The transverse-field Ising model on a polyhedron of 14 triangles and 1 quadrilateral, at Γ = 3

With Pauli matrices on 10 sites, H = C − Γ Σ Xᵢ and C = Σ J ZᵢZⱼ over 23 bonds:
J = 1 on the path 1–2–…–10, 1–3, 1–5, 1–6, 2–4, 2–5, 3–6, 4–7, 4–8, 4–10, 5–7, 6–9, 6–10, 7–9, 8–10
Bound the lowest energy E₀.

Bounds are rounded outwards (lower ones down, upper ones up), and the values g(b) are rounded down before they are summed. Errors come from the printed bounds.

C is least, −9, in 18 configurations, such as {1,2,4,6,8,9} down, which frustrates 1–2, 1–6, 2–4, 4–8, 5–7, 6–9, 8–9. So −9 − 10×3 = −39 ≤ E₀ ≤ −30, the energy with every X = 1. Give each site half of its bonds' energy, of size at most ½Σ|J|. Xᵢ anticommutes with that, so E₀ ≥ −6×√(3² + 2²) − 2×√(3² + 2.5²) − 2×√(3² + 3²) ≥ −37.929. That ignores frustration. Sharing out only 0.55C, and bounding the rest by C's minimum, E₀ ≥ −0.45×9 − 6×√(3² + 1.1²) − 2×√(3² + 1.375²) − 2×√(3² + 1.65²) ≥ −36.670.

No off-diagonal element is positive, so E₀ ≥ min Hψ/ψ over configurations, for any ψ > 0 (Barta). Take ψ = r^(C/2) with r = 0.874. If flipping site i raises C by 2bᵢ, then Hψ/ψ = Σ g(bᵢ) with g(b) = −b/2 − 3×0.874ᵇ, which is at least −4.338 at b = 6, −4.03 at 5, −3.751 at 4, −3.503 at 3, −3.292 at 2, −3.122 at 1, −3 at 0, −2.933 at −1, −2.928 at −2, −2.994 at −3, −3.142 at −4, −3.383 at −5, −3.731 at −6. The worst configuration at each value of C:
C | configurations | down spins of the worst | Hψ/ψ
−9 | 18 | {1,2,4,6,8,9} | 2g(4) + 2g(3) + 2g(2) + 4g(0) ≥ −33.092
−7 | 84 | {1,2,4,6,7,8} | g(5) + g(4) + 3g(2) + 4g(0) + g(−1) ≥ −32.59
−5 | 84 | {2,6,8} | g(6) + 2g(4) + 4g(0) + 2g(−1) + g(−2) ≥ −32.634
−3 | 196 | {1,2,4,5,6,8,9} | g(5) + 2g(4) + 4g(0) + 2g(−2) + g(−3) ≥ −32.382
−1 | 172 | {4,6} | 2g(6) + 2g(0) + 2g(−1) + 4g(−2) ≥ −32.254
1 | 152 | {1,2,7} | g(5) + 2g(2) + g(1) + g(0) + 4g(−2) + g(−4) ≥ −31.59
3 | 152 | {1,4} | g(6) + g(4) + 2g(0) + g(−1) + 2g(−2) + g(−3) + 2g(−4) ≥ −32.156
5 | 56 | {3,5} | g(5) + g(4) + 2g(0) + 2g(−2) + g(−3) + 3g(−4) ≥ −32.057
7 | 52 | {2,8} | 2g(4) + 5g(−2) + 2g(−3) + g(−6) ≥ −31.861
9 | 20 | {1,5} | g(3) + g(2) + g(0) + 2g(−2) + g(−3) + 4g(−4) ≥ −31.213
11 | 20 | {4} | g(6) + 4g(−2) + 2g(−3) + 2g(−4) + g(−6) ≥ −32.053
13 | 4 | {5} | g(5) + 2g(−2) + g(−3) + 6g(−4) ≥ −31.732
15 | 12 | {1} | g(4) + 2g(−2) + g(−3) + 4g(−4) + g(−5) + g(−6) ≥ −32.283
23 | 2 | {} | 6g(−4) + 2g(−5) + 2g(−6) ≥ −33.08
So Barta's bound is E₀ ≥ −33.092.

The eigenvector certifies −31.56914 ≤ E₀ ≤ −31.56913. It has mean X ≈ 0.95, and weight ≈ 0.067 on the 18 minima of C. Optimized Barta and Rayleigh bounds, with sizes counted after symmetry, and errors from that upper end relative to the 1.56913 that it gains below −30:
  log ψ ∝ C (1 parameter): −33.089 (96.9%) and −31.539 (1.9%)
  a weight per bond (7 parameters): −32.666 (70%) and −31.544 (1.6%)
  + ZᵢZⱼ at distance 2 (15 parameters): −31.763 (12%) and −31.56854 (0.038%)
  + all ZᵢZⱼ (16 parameters): −31.723 (9.8%) and −31.56884 (0.018%)
  + any function of each bᵢ (27 parameters): −31.605 (2.3%) and −31.56909 (<0.01%)
Minimizing ⟨H⟩ subject only to ⟨O†O⟩ ≥ 0 needs no enumeration. It gives −31.630 (3.9%; 52 moments) with O spanned by 1 and single Paulis, −31.630 (3.9%; 143 moments) with bond ZZ too and −31.5703 (0.075%; 1060 moments, 2 s) with all bond strings.

The two simple lower bounds at other fields, each retuned, with wC shared out among the sites and the rest bounded by C's minimum:
Γ | w | anticommutation ≥ | r | Barta ≥ | E₀ ≤
0.25 | 0.05 | −11.31 | 0.583 | −10.33 | −9.82
1 | 0.2 | −18.24 | 0.751 | −15.62 | −13.86
10 | 1 | −102.69 | 0.9542 | −101.17 | −100.53